Casimir bounds for a Heisenberg magnet on a tree of eight sites

Site i has spin sᵢ and spin vector Sᵢ (ħ = 1). Enclose the lowest eigenvalue E₀ of
  (a) H = S₁·S₂ + S₂·S₃ + S₂·S₄ + S₄·S₅ + S₄·S₆ + S₅·S₇ + S₆·S₈, with spin 3/2 on sites 1, 3 and 4; 1/2 on sites 2, 5, 6, 7 and 8
  (b) H = 2S₁·S₂ + 2S₂·S₃ + S₂·S₄ + S₄·S₅ + S₄·S₆ + S₅·S₇ + S₆·S₈, with all spins 1/2
  (c) H = 3S₁·S₂ + 3S₂·S₃ + 4S₂·S₄ + S₄·S₅ + S₄·S₆ + 3S₅·S₇ + 3S₆·S₈, with all spins 1/2
  (d) H = 5S₁·S₂ + 5S₂·S₃ + 5S₂·S₄ + 4S₄·S₅ + 4S₄·S₆ + 4S₅·S₇ + 4S₆·S₈, with all spins 1/2

Bounds are rounded outwards (lower ones down, upper ones up). Percentages come from the rounded numbers as printed.

(a) Giving each term its own lowest eigenvalue, E₀ ≥ −31/4. Larger blocks can do better, and the addition of angular momenta solves some of them.

If the spins of two groups of sites add up to p ≥ q, the scalar product of their spin vectors is at least −q(p + 1). Allowing stars (a site with some of its neighbours), write H as the sum of the left sides in
  S₂·(S₁ + S₃ + S₄) ≥ −(1/2)·(11/2) = −11/4
  S₅·(S₄ + S₇) ≥ −(1/2)·3 = −3/2
  S₆·(S₄ + S₈) ≥ −3/2
So E₀ ≥ −23/4 = −5.75.

For an upper bound, take the state with
  S₁ + S₃ (spin 3) and S₂ coupled to spin 5/2 up, with scalar product −2 and ⟨S₁ᶻ⟩ = ⟨S₃ᶻ⟩ = 10/7, ⟨S₂ᶻ⟩ = −5/14
  S₄ + S₇ + S₈ (spin 5/2) and S₅ + S₆ (spin 1) coupled to spin 3/2 up, with scalar product −7/2 and ⟨S₄ᶻ⟩ = 63/50, ⟨S₅ᶻ⟩ = ⟨S₆ᶻ⟩ = −3/10, ⟨S₇ᶻ⟩ = ⟨S₈ᶻ⟩ = 21/50
In a group of sites at its largest spin p, Sᵢ acts as sᵢ/p times the group's spin, and an inner bond gives sᵢsⱼ. The moments follow from a rule: if spins p and q are coupled to total spin S with Sᶻ = S, the first has the mean z component [S(S+1) + p(p+1) − q(q+1)]/(2S + 2). A bond between separate factors of the state gives ⟨Sᵢᶻ⟩⟨Sⱼᶻ⟩. This gives ⟨H⟩ = −1 − 1 + (−5/14)·(63/50) − 21/20 − 21/20 − 7/20 − 7/20 = −21/4 = −5.25.

Hence −5.75 ≤ E₀ ≤ −5.25, a gap of 9.5% of the trial energy's depth below the spectrum's mean (at 0). Numerically (uncertified) E₀ ≈ −5.6160, so the upper bound has 73% of the slack.

(b) Term by term, E₀ ≥ −27/4.

Allowing stars, write H as the sum of the left sides in
  S₂·(S₁ + S₃) ≥ −(1/2)·2 = −1
  S₂·(S₁ + S₃ + S₄) ≥ −(1/2)·(5/2) = −5/4
  S₅·(S₄ + S₇) ≥ −1
  S₆·(S₄ + S₈) ≥ −1
The shared terms add up: 1 + 1 = 2 for S₁·S₂, S₂·S₃. So E₀ ≥ −17/4 = −4.25.

For an upper bound, take the state with
  S₁ + S₃ (spin 1) and S₂ coupled to spin 1/2 up, with scalar product −1 and ⟨S₁ᶻ⟩ = ⟨S₃ᶻ⟩ = 1/3, ⟨S₂ᶻ⟩ = −1/6
  S₅ and S₄ + S₇ (spin 1) coupled to spin 1/2 up, with scalar product −1 and ⟨S₄ᶻ⟩ = ⟨S₇ᶻ⟩ = 1/3, ⟨S₅ᶻ⟩ = −1/6
  the singlet S₆·S₈ = −3/4
This gives ⟨H⟩ = 2·(−1/2) + 2·(−1/2) + (−1/6)·(1/3) − 1/2 − 1/2 − 3/4 = −137/36 ≤ −3.8055.

Hence −4.25 ≤ E₀ ≤ −3.8055, a gap of 12% of the trial energy's depth below the spectrum's mean (at 0). Numerically E₀ ≈ −4.0408, so the upper bound has 53% of the slack.

(c) Term by term, E₀ ≥ −27/2.

Allowing stars, write H as the sum of the left sides in
  3S₅·S₇ ≥ −3·(1/2)·(3/2) = −9/4
  3S₆·S₈ ≥ −9/4
  3S₂·(S₁ + S₃ + S₄) ≥ −3·(1/2)·(5/2) = −15/4
  S₄·(S₂ + S₅ + S₆) ≥ −5/4
Here 3 + 1 = 4 for S₂·S₄. So E₀ ≥ −19/2 = −9.5.

For an upper bound, take the state with
  S₂ and S₁ + S₃ + S₄ (spin 3/2) coupled to spin 1 up, with scalar product −5/4 and ⟨S₁ᶻ⟩ = ⟨S₃ᶻ⟩ = ⟨S₄ᶻ⟩ = 5/12, ⟨S₂ᶻ⟩ = −1/4
  the singlets S₅·S₇ = S₆·S₈ = −3/4
This gives ⟨H⟩ = 3·(−5/12) + 3·(−5/12) + 4·(−5/12) + 3·(−3/4) + 3·(−3/4) = −26/3 ≤ −8.6666.

Hence −9.5 ≤ E₀ ≤ −8.6666, a gap of 9.6% of the trial energy's depth below the spectrum's mean (at 0). Numerically E₀ ≈ −8.8018, so the lower bound has 84% of the slack.

(d) Term by term, E₀ ≥ −93/4.

Allowing stars, write H as the sum of the left sides in
  5S₂·(S₁ + S₃ + S₄) ≥ −5·(1/2)·(5/2) = −25/4
  4S₅·(S₄ + S₇) ≥ −4·(1/2)·2 = −4
  4S₆·(S₄ + S₈) ≥ −4
So E₀ ≥ −57/4 = −14.25.

For an upper bound, take the state with
  S₁ + S₃ (spin 1) and S₂ coupled to spin 1/2 up, with scalar product −1 and ⟨S₁ᶻ⟩ = ⟨S₃ᶻ⟩ = 1/3, ⟨S₂ᶻ⟩ = −1/6
  S₄ + S₇ (spin 1) and S₅ coupled to spin 1/2 up, with scalar product −1 and ⟨S₄ᶻ⟩ = ⟨S₇ᶻ⟩ = 1/3, ⟨S₅ᶻ⟩ = −1/6
  the singlet S₆·S₈ = −3/4
This gives ⟨H⟩ = 5·(−1/2) + 5·(−1/2) + 5·(−1/6)·(1/3) + 4·(−1/2) + 4·(−1/2) + 4·(−3/4) = −221/18 ≤ −12.2777.

Hence −14.25 ≤ E₀ ≤ −12.2777, a gap of 16% of the trial energy's depth below the spectrum's mean (at 0). Numerically E₀ ≈ −13.5625, so the upper bound has 65% of the slack.